The order of the low levels of LiHeH₂⁵⁺ (line, R = 0.8 bohr)

Two electrons move in the continuum around fixed nuclei: He, H(1), Li and H(2) lie on a line in that order, with spacing R, where R = 0.8. In atomic units Ĥ = h₁ + h₂ + 1/r₁₂, with h = −∇²/2 − 2/r_He − 1/r_H(1) − 3/r_Li − 1/r_H(2). Energies omit the nuclear repulsion, 2/0.8 + 2·3/0.8 + 1/1.6 + 6/1.6 + 2/2.4 ≈ 15.208. The point group is C∞v, of whose rotations about the z axis only multiples of 45° are used to sort the states. Levels are numbered 1¹Σ⁺, 2¹Σ⁺, … in each sector. How much of their order can be proved?

Bounds are rounded outwards (lower ones down, upper ones up). Gaps come from the printed numbers.

The states of h below −1.09 are counted by the eigenvalues above 1 of its Birman–Schwinger kernel. Expanding that in 2024 Sturmians, with a bound on the rest, shows that eigenvalue number 32 is at most 0.979, so there are only 31: 11×σ + 6×π + 3×δ + φ. Gaussian orbitals |i⟩ approximate those, and 3×σ + 2×π more allow for correlation. Bounds on their residuals prove h ≥ Σ eᵢ|i⟩⟨i| − 1.09(1 − P), where P projects on all 38. These are the main ones used below, with their radius about the centre of charge, their mean inverse distance from each kind of centre (which shows where they sit) and their e:

orbital | √⟨r²⟩ | ⟨1/r_He⟩ | ⟨1/r_H(1)⟩ | ⟨1/r_Li⟩ | ⟨1/r_H(2)⟩ | e
1σ | 0.693 | 0.67 | 1.35 | 2.99 | 1.19 | −8.268
2σ | 1.10 | 1.87 | 1.55 | 0.97 | 0.63 | −5.729
3σ | 1.42 | 0.93 | 0.98 | 1.07 | 1.35 | −3.935
1π | 1.26 | 0.66 | 0.93 | 1.01 | 0.73 | −3.786
4σ | 1.6 | 0.83 | 0.80 | 1.06 | 0.67 | −3.172
5σ | 2.1 | 0.70 | 0.84 | 0.63 | 0.60 | −2.598

Without repulsion a configuration has its bare energy, the sum of its e. A state with an electron outside P is only known to lie above −8.268 − 1.09 = −9.358, a ceiling on every bound from these orbitals. Bazley's projection restores part of the repulsion: by Cauchy–Schwarz, 1/r₁₂ is at least the operator that is (Q r₁₂ Q)⁻¹ on a set Q of configurations and 0 elsewhere, so that replacement lowers every level. Here Q holds all 1444 products, and the true Ĥ in the same space gives upper bounds (54 s). Each gap is relative to the level's distance below the one-electron ion at −8.266.

level | leading configuration (uncertified) | its bare energy | lower | upper | gap
1¹Σ⁺ | (1σ)² 96% | −8.268 − 8.268 = −16.536 | −14.940 | −14.800 | 2.1%
1³Σ⁺ | 1σ 2σ 99% | −8.268 − 5.729 = −13.997 | −13.254 | −13.235 | 0.38%
2¹Σ⁺ | 1σ 2σ 94% | −8.268 − 5.729 = −13.997 | −13.081 | −13.014 | 1.4%
2³Σ⁺ | 1σ 3σ 98% | −8.268 − 3.935 = −12.203 | −11.393 | −11.358 | 1.1%
1³Π | 1σ 1π 97% | −8.268 − 3.786 = −12.054 | −11.244 | −11.223 | 0.71%
3¹Σ⁺ | 1σ 3σ 94% | −8.268 − 3.935 = −12.203 | −11.244 | −11.145 | 3.4%
1¹Π | 1σ 1π 94% | −8.268 − 3.786 = −12.054 | −11.149 | −11.099 | 1.8%
3³Σ⁺ | 1σ 4σ 97% | −8.268 − 3.172 = −11.440 | −10.751 | −10.728 | 0.93%
4¹Σ⁺ | 1σ 4σ 84% | −8.268 − 3.172 = −11.440 | −10.648 | −10.582 | 2.8%
5¹Σ⁺ | 1σ 5σ 50% | −8.268 − 2.598 = −10.866 | −10.386 | −10.305 | 4.0%
4³Σ⁺ | 1σ 5σ 95% | −8.268 − 2.598 = −10.866 | −10.339 | −10.317 | 1.1%

The same calculation puts every other level at −10.295 or above, so exactly 5·1 + 1·2 + 4·3 + 1·6 = 25 states lie lower, counting each level's spin and spatial degeneracy. The proved order is 1¹Σ⁺ < 1³Σ⁺ < 2¹Σ⁺ < 2³Σ⁺ < {1³Π, 3¹Σ⁺, 1¹Π} < 3³Σ⁺ < 4¹Σ⁺ < {5¹Σ⁺, 4³Σ⁺}, with chains of overlapping enclosures in braces. Within braces, 1³Π lies below 1¹Π.

Separate Temple–Lehmann bounds with correlated Gaussians narrow 1¹Σ⁺ to [−14.8114114, −14.8113165], 1³Σ⁺ to [−13.236634, −13.236509] and 1³Π to [−11.226328, −11.225514].

Where one configuration makes up at least half of both a triplet and a singlet of the same symmetry, the best of these enclosures test Hund's rule. The means are those of the pure configuration in each spin:

configuration | levels | ⟨r₁₂⟩ | ⟨1/r₁₂⟩ | singlet − triplet | lower level
1σ 2σ | 1³Σ⁺, 2¹Σ⁺ | 1.47, 1.31 | 0.780, 1.03 | [0.155509, 0.222634] | triplet
1σ 3σ | 2³Σ⁺, 3¹Σ⁺ | 1.39, 1.28 | 0.863, 1.11 | [0.114, 0.248] | triplet
1σ 1π | 1³Π, 1¹Π | 1.36, 1.23 | 0.870, 1.05 | [0.076514, 0.127328] | triplet
1σ 4σ | 3³Σ⁺, 4¹Σ⁺ | 1.60, 1.57 | 0.736, 0.939 | [0.080, 0.169] | triplet
1σ 5σ | 4³Σ⁺, 5¹Σ⁺ | 2.10, 2.09 | 0.581, 0.631 | [−0.069, 0.034] | undecided